Is the ground state in a magnetic field rotationally symmetric?

(a) A particle in the plane has H = −∇² − BL + B²r²/4 + v, with L its angular momentum, B = 6 and v = r⁴ + 4/r². Let E(m) be its lowest energy with L = m. Without a field the ground state has m = 0. Prove or refute that it still has.
(b) As in (a), with B = 10.

Bounds are rounded outwards (lower ones down, upper ones up). Differences and percentages come from the rounded numbers as printed.

(a) For ψ = rᵐe^(imθ)f(r) with m ≥ 0, f is a radial function in 2m + 2 dimensions with V = v + B²r²/4 − mB, and E(−m) = E(m) + 2mB.

For m = 3, V = r⁴ + 9r² − 18 + 4/r². Take f = φ = r e^(−2r²), so that f′/φ = 1/r − 4r. Averaging over the normalized φ², ⟨rⁿ⁺²⟩/⟨rⁿ⟩ = (n + 10)/8, so ⟨1/r²⟩ = 1, ⟨r²⟩ = 5/4 and ⟨r⁴⟩ = 15/8. Then
  kinetic = ⟨16r² − 8 + 1/r²⟩ = 20 − 8 + 1 = 13
  potential = ⟨r⁴ + 9r² − 18 + 4/r²⟩ = 15/8 + 45/4 − 18 + 4 = −7/8
and E(3) ≤ 13 − 7/8 = 97/8 < 12.13.

For m = 0, V = r⁴ + 9r² + 4/r². For real W(r), integrating ‖ψ′ + Wψ‖² by parts gives H = A†A + U, with A = d/dr + W and U = V + div W − W², where div W = W′ + W/r (it is enough to treat ψ that vanish near r = 0). As A†A ≥ 0, E(0) ≥ inf U, and a number lies under U if the difference can be written with no negative term. With W = ar², U = (1 − a²)r⁴ + 9r² + 3ar + 4/r², and inf U is largest near a = 1.00. For W = r²,
  div W = 3r and W² = r⁴
  U = 9r² + 3r + 4/r²
  r²(U − 57/4) = 9r⁴ + 3r³ − 57r²/4 + 4 = r(r − 3/4)²(9r + 33/2) + (87/16)(r − 99/116)² + 293/7424 ≥ 0
so E(0) ≥ 57/4 = 14.25.

So the claim is false. Uncertified, the levels for m = 0 to 5 are 19.172, 14.747, 12.739, 12.058, 12.095 and 12.570. The proved E(0) − E(3) ≥ 14.25 − 12.13 = 2.12 is 30% of the numerical difference.

(b) For m = 5, V = r⁴ + 25r² − 50 + 4/r². Take f = φ = e^(−5r²/2), so that f′/φ = −5r. Averaging over the normalized φ², ⟨rⁿ⁺²⟩/⟨rⁿ⟩ = (n + 12)/10, so ⟨1/r²⟩ = 1, ⟨r²⟩ = 6/5 and ⟨r⁴⟩ = 42/25. Then
  kinetic = ⟨25r²⟩ = 30
  potential = ⟨r⁴ + 25r² − 50 + 4/r²⟩ = 42/25 + 30 − 50 + 4 = −358/25
and E(5) ≤ 30 − 358/25 = 392/25 = 15.68.

For m = 0, V = r⁴ + 25r² + 4/r². With W = ar, U = r⁴ + (25 − a²)r² + 2a + 4/r², and inf U is largest near a = 2.27. For W = 2r,
  div W = 4 and W² = 4r²
  U = r⁴ + 21r² + 4 + 4/r²
  r²(U − 22) = r⁶ + 21r⁴ − 18r² + 4 = (81/4)(r² − 4/9)² + r⁶ + 3r⁴/4 ≥ 0
so E(0) ≥ 22.

So the claim is false. Uncertified, the levels for m = 0 to 5 are 30.465, 22.891, 18.996, 17.044, 16.069 and 15.635. The proved E(0) − E(5) ≥ 22 − 15.68 = 6.32 is 43% of the numerical difference.